One proton and four neutrons in the 0g9/2 shell with a quadrupole force: bounds on the lowest I = 3/2, T = 3/2 level

One proton and four neutrons occupy one j = 9/2 orbit, a finite basis of 20 states. In MeV,
H = −n₀ − 0.88 n₁ − 0.65 n₂ − 0.35 n₃ − 0.02 n₄ + 0.29 n₅ + 0.48 n₆ + 0.48 n₇ + 0.18 n₈ − 0.55 n₉,
where n_J counts the pairs of angular momentum J = 0, …, 9 (isospin 1 for even J, 0 for odd). The pair energies are those of a pure quadrupole–quadrupole attraction, rounded. Bound E, the lowest of the seven levels with total spin I = 3/2 and isospin T = 3/2.

Bounds are rounded outwards (lower ones down, upper ones up), and the certificate's collected terms down. Gaps and percentages come from the printed numbers.

⟨H⟩ depends only on the mean n_J ≥ 0, so minimizing it under any conditions that every state obeys bounds E from below. There are 5·4/2 = 10 pairs, so E ≥ 10·(−1) = −10. Written as a sum over pairs, T² fixes Y = n₀ + n₂ + n₄ + n₆ + n₈ at T(T + 1)/2 + 3·5·3/8 = 15/2. Likewise I² fixes X = 2 n₁ + 6 n₂ + 12 n₃ + 20 n₄ + 30 n₅ + 42 n₆ + 56 n₇ + 72 n₈ + 90 n₉ at I(I + 1) + 5·3·j(j + 1) = 15/4 + 1485/4 = 375. These sum rules give −6.417, at n₀ = 65/12, n₈ = 25/12 and n₉ = 5/2.

The square of the rank-k multipole operator (k = 2, …, 9) can't be negative. Recoupled into pairs, it is G_k = 5 + 2 Σ R_k(J) n_J ≥ 0, with R_k(J) = −10(−1)^J{9/2 9/2 J; 9/2 9/2 k} (a 6j symbol). The isovector one (k ≥ 1) is G′_k = 15 + 2 (Σ_(J even) − 3 Σ_(J odd)) R_k(J) n_J ≥ 0. The SO(5) quasi-spin Casimir gives n₀ = [(5 − v)(21 − v)/4 + t(t + 1) − 15/4]/10 at seniority v and reduced isospin t. State counting allows (v, t) = (3, 3/2), (3, 1/2) and (5, 3/2), with n₀ = 9/10, 3/5 and 0, so n₀ ≤ 9/10.

Of these 18 inequalities the minimum violates seven. Each step imposes the violated one that raises the bound most. Only the closest runners-up are named, and bounds come from the unrounded minima.
1. G₉ = 5 − (92378 n₀ − 75582 n₁ + 50388 n₂ − 27132 n₃ + 11628 n₄ − 3876 n₅ + 969 n₆ − 171 n₇ + 19 n₈ − n₉)/46189 is −5.83 there. Imposing G₉ ≥ 0 gives E ≥ −4.827, at n₀ ≈ 3.67, n₁ ≈ 1.43, n₈ ≈ 3.83 and n₉ ≈ 1.07. In its place, G₃ (which was −6.4) would give −5.094, n₀ ≤ 9/10 would give −5.177 and G₅ (which was −6.6) would give −5.737.
2. G₃ = 5 − (6006 n₀ + 4550 n₁ + 2093 n₂ − 555 n₃ − 2429 n₄ − 2709 n₅ − 1120 n₆ + 1568 n₇ + 2940 n₈ − 1764 n₉)/3003 is −7.63 there. Imposing G₃ ≥ 0 gives E ≥ −4.512, at n₁ ≈ 0.43295, n₂ ≈ 5.1906, n₄ ≈ 0.17921, n₈ ≈ 2.1302 and n₉ ≈ 2.0671. In its place, n₀ ≤ 9/10 would give −4.630, G₅ (which was −5.2) would give −4.714 and G₇ (which was −2.1) would give −4.782.
3. G′₁ = 15 − (198 n₀ − 570 n₁ + 174 n₂ − 450 n₃ + 118 n₄ − 234 n₅ + 30 n₆ + 78 n₇ − 90 n₈ + 486 n₉)/99 is −0.055 there. Imposing G′₁ ≥ 0 gives E ≥ −4.507, at n₁ ≈ 0.43679, n₂ ≈ 5.1807, n₄ ≈ 0.18529, n₈ ≈ 2.1340 and n₉ ≈ 2.0632. In its place, G₆ (which was −0.094) would give −4.508.
4. G₆ = 5 + (858 n₀ + 130 n₁ − 416 n₂ − 160 n₃ + 328 n₄ + 104 n₅ − 365 n₆ + 247 n₇ − 75 n₈ + 9 n₉)/429 is −0.0795 there. Imposing G₆ ≥ 0 gives E ≥ −4.505, at n₀ ≈ 0.0182, n₁ ≈ 0.437, n₂ ≈ 5.15, n₄ ≈ 0.201, n₈ ≈ 2.13 and n₉ ≈ 2.06.
Now all 18 hold, and G₉ is no longer tight. For a certificate, subtract the conditions with rounded multipliers, collect terms, and give all 10 pairs the lowest coefficient:
H ≥ H − 0.265 G₃ − 0.0983 G′₁ − 0.0253 G₆ − 0.747 (Y − 15/2) − 0.00943 (X − 375)
≥ 6.21275 − 1.07100 n₀ − 1.07099 n₁ − 1.07158 n₂ − 0.94952 n₃ − 1.07213 n₄ − 0.47044 n₅ − 0.71059 n₆ + 0.15317 n₇ − 1.07146 n₈ − 1.07234 n₉
≥ 6.21275 − 10·1.07234 ≥ −4.511. The unrounded certificate, which isn't printed, proves the stronger −4.505.
Leaving out one group at a time, the linear program falls to −4.838 without the odd-rank G_k, to −4.508 without the G′_k and to −4.507 without the even-rank G_k, and can spare seniority.

Trial states in this sector bound E from above. The best I = 3/2, T = 3/2 vector in 142 determinants (50 ms), with n_J ≈ 0.23, 0.26, 1.94, 0.83, 1.96, 0.36, 1.05, 0.07, 2.31, 0.98, gives E ≤ −1.536. (A state of greatest G₂ does as well, to three decimals.) The best vector's excess of 2.975 MeV over −4.511 comes from the certificate's terms (multiplier times value in the unrounded state), led by 0.0983·11.8 for G′₁ (39%), 0.265·3.51 for G₃ (31%), 0.36175·1.05 for n₆ (13%), 0.6019·0.361 for n₅ (7%) and 0.12282·0.829 for n₃ (3%).

For O of the form a†a†a† (T1) or a†a†a (T2), the three-body terms of O†O + OO† ≥ 0 cancel, which leaves 49 matrix conditions on the n_J, of size ≤ 10. Step 4 violates eleven, above all T2 at rank 15/2 and isospin 1/2. That one implies 36 n₀ + 39 n₁ − 49 n₂ + 25 n₃ + 87 n₄ + 42 n₅ − 6 n₆ + 36 n₇ + 9 n₈ + 32 n₉ ≥ 0, where step 4 has −132, and this cut alone gives −4.374. With all 49, a minimum (uncertified) has n_J ≈ 0.90, 0.64, 2.51, 0.10, 1.84, 0.00, 0.00, 0.00, 2.25, 1.77.
conditions | E ≥ | gap | time
sum rules | −6.417 | 231% | <1 ms
linear program | −4.505 | 140% | 2 ms
+ T1 | −4.505 | 140% | 20 ms
+ T2 | −3.732 | 104% | 50 ms
Gaps to the upper bound are shares of the 2.114 MeV of binding below 0.578, the mean energy of all T = 3/2 states. So −3.732 ≤ E ≤ −1.536 MeV, with the lower bound from the T2 row, whose own certificate isn't printed.

Nearby spins have these numbers of levels, two lower bounds and upper bound.
I | levels | linear program | + T1, T2 | E ≤
1/2 | 3 | −4.529 | −3.697 | −0.950
3/2 | 7 | −4.505 | −3.732 | −1.536
5/2 | 9 | −4.458 | −3.693 | −1.398
7/2 | 11 | −4.392 | −3.639 | −1.364
9/2 | 13 | −4.306 | −3.565 | −2.574
11/2 | 13 | −4.201 | −3.465 | −2.209
13/2 | 13 | −4.076 | −3.339 | −1.931
15/2 | 12 | −3.933 | −3.186 | −1.529
The lowest T = 3/2 level lies at or below −2.574. Run on all 17 possible spins, listed or not, the linear program leaves I ≤ 25/2 for it, the least bound among the rest being −2.507 at I = 27/2. Adding T1 and T2 leaves I ≤ 19/2, the least bound among the rest being −2.571 at I = 21/2.